Which excitation classes a density-matrix bound needs: triacetylene (C₆H₂), (6e, 6o)

The model geometry is linear, with these bond lengths in Å: C1–C2, C5–C6 1.21; C2–C3, C4–C5 1.35; C3–C4 1.22; C1–H1, C6–H2 1.05. H is the Coulomb Hamiltonian of 6 electrons in the 6 natural orbitals of a ¹Ag CASSCF/cc-pVDZ solution, with 16 inner orbitals (6 ag, 1 b₂g, 1 b₃g, 6 b₁u, 1 b₂u, 1 b₃u) kept full. This finite model is defined by its integrals in double precision, and its lower bounds say nothing about the continuum.

Orbitals (D2h labels; main atomic weights):
1 (ag): σ(C3–C4); C3/C4 2p 57%, C3/C4 2s 42%
2 (b₂u), 3 (b₃u): π(C3–C4); C3/C4 2p 95%
4 (b₂g), 5 (b₃g): π*(C3–C4); C3/C4 2p 92%
6 (b₁u): σ*(C3–C4); C3/C4 2s 77%, C3/C4 2p 20%

The determinant Φ with occupations |222000⟩ lies at −228.1871 hartree. E is H's lowest singlet eigenvalue, in millihartree (mEh) from there, and −E will be called the correlation energy. If operators are sorted by whether each index is filled or empty in Φ, which classes tighten the lower bound?

Energy bounds are rounded outwards (lower ones down, upper ones up). The gaps and percentages that follow come from the printed numbers.

⟨H⟩ is linear in the one- and two-electron density matrices (the moments), so its minimum under conditions that every state obeys is a lower bound, here certified in interval arithmetic. The minimizing moments are called the optimum. With annihilators a, occupations n = a†a and their total N, ⟨B†B⟩ ≥ 0 for any linear combination B of monomials aa (D), a†a† (Q) or a†a (G). For aaa (T1) or a†aa (T2), the three-electron terms cancel in ⟨B†B + BB†⟩ ≥ 0. The moments are spin-invariant, and obey the sum rules ⟨X(N − 6)⟩ = ⟨XS_z⟩ = 0 for X = 1 or a†a.

Full CI (32 ¹Ag functions) gives a state Ψ with the leading weights |222000⟩ 0.935, |211110⟩ 0.018, |220200⟩ 0.015, |202020⟩ 0.015, |121101⟩ 0.0062, |112011⟩ 0.0062 and occupations 1.982, 1.941, 1.941, 0.058, 0.058, 0.019. Ψ proves E ≤ −101.364 and is numerically exact, so a lower bound's gap to that is its own slack. DQG gives E ≥ −105.88 in 0.05 s, a gap of 4.516 mEh, or 4.5% of the correlation energy.

Write o for an annihilator on the filled orbitals 1, 2 and 3, and v for one on the empty 4, 5 and 6. The column Φ has ⟨B†B⟩, or ⟨B†B + BB†⟩, in Φ for a monomial B on distinct spin orbitals. Moments are uncertified. Barring one class of monomials from the B of DQG gives:
class | monomials | Φ | E ≥ without it | factor on the gap
oo (D) | C(6,2) = 15 | 1 | −109.29 | ×1.76
ov (D) | 6×6 = 36 | 0 | −105.88 | ×1.00
vv (D) | C(6,2) = 15 | 0 | −109.29 | ×1.76
o†o† (Q) | C(6,2) = 15 | 0 | −108.66 | ×1.62
o†v† (Q) | 6×6 = 36 | 0 | −106.46 | ×1.13
v†v† (Q) | C(6,2) = 15 | 1 | −108.65 | ×1.61
o†o (G) | 6×6 = 36 | 0 | −113.90 | ×2.78
o†v (G) | 6×6 = 36 | 0 | −524 | ×93.6
v†o (G) | 6×6 = 36 | 1 | −524 | ×93.6
v†v (G) | 6×6 = 36 | 0 | −113.92 | ×2.78

Without vv, the optimum violates D, for example on orbitals 2 [π(C3–C4)] and 5 [π*(C3–C4)]. Take B₁ = a₂↓a₂↑ and B₂ = a₅↓a₅↑.
rounded mean of | Ψ | optimum
B₁†B₁ = n₂↑n₂↓ | 0.958 | 0.958
B₂†B₂ = n₅↑n₅↓ | 0.017 | 0.015
B₁†B₂ = a†₂↑a†₂↓a₅↓a₅↑ | −0.123 | −0.138
In the last column the cross term's size exceeds the Cauchy–Schwarz limit √(0.958×0.015) = 0.120. For B = B₁ + 6B₂, ⟨B†B⟩ = 0.958 + 36×0.015 − 12×0.138 = −0.158, against 0.094 in Ψ.

Without o†o†, the optimum violates Q, for example on orbitals 2 [π(C3–C4)] and 5 [π*(C3–C4)]. Take B₁ = a†₅↑a†₅↓ and B₂ = a†₂↑a†₂↓.
rounded mean of | Ψ | optimum
B₁†B₁ = (1−n₅↑)(1−n₅↓) = 1 − n₅↑ − n₅↓ + n₅↑n₅↓ | 0.958 | 0.958
B₂†B₂ = (1−n₂↑)(1−n₂↓) = 1 − n₂↑ − n₂↓ + n₂↑n₂↓ | 0.017 | 0.016
B₁†B₂ = a₅↓a₅↑a†₂↑a†₂↓ = a†₂↑a†₂↓a₅↓a₅↑ | −0.123 | −0.135
In the last column the cross term's size exceeds the Cauchy–Schwarz limit √(0.958×0.016) = 0.124. For B = B₁ + 6B₂, ⟨B†B⟩ = 0.958 + 36×0.016 − 12×0.135 = −0.086, against 0.094 in Ψ.

Without v†o, the optimum violates G, for example on orbitals 2, 3 [π(C3–C4)] and 4, 5 [π*(C3–C4)]. Take B₁ = a†₄↑a₃↑, B₂ = a†₄↓a₃↓ and B₃ = a†₂↑a₅↑.
rounded mean of | Ψ | optimum
B₁†B₁ = n₃↑(1−n₄↑) = n₃↑ − n₃↑n₄↑ | 0.969 | 0.893
B₂†B₂ = n₃↓(1−n₄↓) = n₃↓ − n₃↓n₄↓ | 0.969 | 0.893
B₃†B₃ = (1−n₂↑)n₅↑ = n₅↑ − n₂↑n₅↑ | 0.027 | 0.107
B₁†B₂ = a†₃↑a₄↑a†₄↓a₃↓ = −a†₃↑a†₄↓a₄↑a₃↓ | 0.009 | 0.000
B₁†B₃ = a†₃↑a₄↑a†₂↑a₅↑ = −a†₂↑a†₃↑a₅↑a₄↑ | −0.049 | −0.309
B₂†B₃ = a†₃↓a₄↓a†₂↑a₅↑ = −a†₂↑a†₃↓a₅↑a₄↓ | −0.079 | −0.309
For B = B₁ + B₂ + 3B₃, the last column gives ⟨B†B⟩ = 0.893 + 0.893 + 9×0.107 + 2×0.000 − 6×0.309 − 6×0.309 = −0.959, against 1.431 in Ψ.

Now add one three-index class to DQG. An eigenvalue is the least value of a condition's mean square over B with coefficients of norm 1, here at the DQG optimum (– if above −10⁻⁵).
class | monomials | Φ | eigenvalue | E ≥ | gap closed
ooo (T1) | C(6,3) = 20 | 1 | – | −105.88 | 0%
oov (T1) | C(6,2)×6 = 90 | 0 | −0.0028 | −104.70 | 26%
ovv (T1) | 6×C(6,2) = 90 | 0 | −0.0038 | −105.02 | 19%
vvv (T1) | C(6,3) = 20 | 1 | – | −105.88 | 0%
o†oo (T2) | 6×C(6,2) = 90 | 0 | – | −105.88 | 0%
o†ov (T2) | 6×6×6 = 216 | 0 | −0.0020 | −104.79 | 24%
o†vv (T2) | 6×C(6,2) = 90 | 1 | – | −105.88 | 0%
v†oo (T2) | 6×C(6,2) = 90 | 1 | – | −105.88 | 0%
v†ov (T2) | 6×6×6 = 216 | 0 | −0.0026 | −104.59 | 29%
v†vv (T2) | 6×C(6,2) = 90 | 0 | – | −105.88 | 0%

Within v†ov, the DQG optimum violates T2, for example on orbitals 1 [σ(C3–C4)], 3 [π(C3–C4)], 4, 5 [π*(C3–C4)] and 6 [σ*(C3–C4)]. Take B₁ = a†₅↓a₄↑a₃↑ and B₂ = a†₅↓a₆↑a₁↑ (braces are anticommutators).
rounded mean of | Ψ | DQG
{B₁†, B₁} = n₃↑n₄↑(1−n₅↓) + (1−n₃↑)(1−n₄↑)n₅↓ = n₅↓ + n₃↑n₄↑ − n₃↑n₅↓ − n₄↑n₅↓ | 0.0012 | 0.0013
{B₂†, B₂} = n₁↑(1−n₅↓)n₆↑ + (1−n₁↑)n₅↓(1−n₆↑) | 0.0016 | 0.0002
{B₁†, B₂} = [(1−n₅↓) + n₅↓]a†₃↑a†₄↑a₆↑a₁↑ = a†₃↑a†₄↑a₆↑a₁↑ | −0.0008 | −0.0015
In the last column the cross term's size exceeds the Cauchy–Schwarz limit √(0.0013×0.0002) = 0.0005. For B = B₁ + B₂, ⟨B†B + BB†⟩ = 0.0013 + 0.0002 − 2×0.0015 = −0.0015, against 0.0012 in Ψ. Alone, this 2×2 block gives E ≥ −105.85, closing 0.7% of the gap.

Two classes in the same B also bring their cross terms. The best six of the 21 pairs within T1 or T2:
pair | their separate shares | E ≥ | gap closed
o†oo with v†ov | 0% and 29% | −103.351 | 56%
o†ov with v†vv | 24% and 0% | −103.45 | 54%
o†vv with v†ov | 0% and 29% | −103.94 | 43%
oov with vvv | 26% and 0% | −104.28 | 35%
ovv with ooo | 19% and 0% | −104.35 | 34%
v†ov with o†ov | 29% and 24% | −104.38 | 33%

Across o†oo and v†ov, the DQG optimum violates T2, for example on orbitals 2, 3 [π(C3–C4)] and 4, 5 [π*(C3–C4)]. Take B₁ = a†₄↓a₅↑a₃↑, B₂ = a†₃↓a₃↑a₂↑ and B₃ = a†₅↓a₄↑a₃↑.
rounded mean of | Ψ | DQG
{B₁†, B₁} = n₃↑(1−n₄↓)n₅↑ + (1−n₃↑)n₄↓(1−n₅↑) = n₄↓ − n₃↑n₄↓ + n₃↑n₅↑ − n₄↓n₅↑ | 0.0336 | 0.0349
{B₂†, B₂} = n₂↑n₃↑(1−n₃↓) + (1−n₂↑)(1−n₃↑)n₃↓ | 0.0079 | 0.0092
{B₃†, B₃} = n₃↑n₄↑(1−n₅↓) + (1−n₃↑)(1−n₄↑)n₅↓ | 0.0012 | 0.0013
{B₁†, B₂} = −[n₃↑ + (1−n₃↑)]a†₃↓a†₅↑a₄↓a₂↑ = −a†₃↓a†₅↑a₄↓a₂↑ | 0.0136 | 0.0154
{B₁†, B₃} = −[n₃↑ + (1−n₃↑)]a†₅↑a†₅↓a₄↓a₄↑ = −a†₅↑a†₅↓a₄↓a₄↑ | −0.0035 | −0.0021
{B₂†, B₃} = −[n₃↑ + (1−n₃↑)]a†₂↑a†₅↓a₄↑a₃↓ = −a†₂↑a†₅↓a₄↑a₃↓ | −0.0013 | −0.0033
For B = B₁ − 3B₂ − 4B₃, the last column gives ⟨B†B + BB†⟩ = 0.0349 + 9×0.0092 + 16×0.0013 − 6×0.0154 + 8×0.0021 − 24×0.0033 = −0.0163, against 0.0391 in Ψ. Alone, this 3×3 block gains next to nothing.

Across o†ov and v†vv, the DQG optimum violates T2, for example on orbitals 2, 3 [π(C3–C4)] and 4, 5 [π*(C3–C4)]. Take B₁ = a†₄↓a₅↓a₅↑ and B₂ = a†₃↓a₅↑a₂↓.
rounded mean of | Ψ | DQG
{B₁†, B₁} = (1−n₄↓)n₅↑n₅↓ + n₄↓(1−n₅↑)(1−n₅↓) = n₄↓ − n₄↓n₅↑ − n₄↓n₅↓ + n₅↑n₅↓ | 0.0335 | 0.0343
{B₂†, B₂} = n₂↓(1−n₃↓)n₅↑ + (1−n₂↓)n₃↓(1−n₅↑) | 0.0155 | 0.0150
{B₁†, B₂} = −[n₅↑ + (1−n₅↑)]a†₃↓a†₅↓a₄↓a₂↓ = −a†₃↓a†₅↓a₄↓a₂↓ | 0.0215 | 0.0233
In the last column the cross term's size exceeds the Cauchy–Schwarz limit √(0.0343×0.0150) = 0.0227. For B = 2B₁ − 3B₂, ⟨B†B + BB†⟩ = 4×0.0343 + 9×0.0150 − 12×0.0233 = −0.0074, against 0.0155 in Ψ. Alone, this 2×2 block gains next to nothing.

From the best pair, classes are added according to the eigenvalue that they expose at the last optimum.
added | eigenvalue | spin-adapted operators | E ≥ | gap over −E | DQG gap closed | seconds
o†oo, v†ov | −0.0045 | 117 | −103.351 | 2.0% | 56% | 0.1
o†vv | −0.00095 | 153 | −102.271 | 0.89% | 80% | 0.1
o†ov, v†vv | −0.00006 | 270 | −102.178 | 0.80% | 82% | 0.2
v†oo | −0.00008 | 306 | −102.006 | 0.63% | 86% | 0.2
ooo, oov, ovv, vvv | not calculated | 396 | −102.006 | 0.63% | 86% | 0.2

With 30% of the operators, o†oo and v†ov bring 65% of what all of T1 and T2 bring.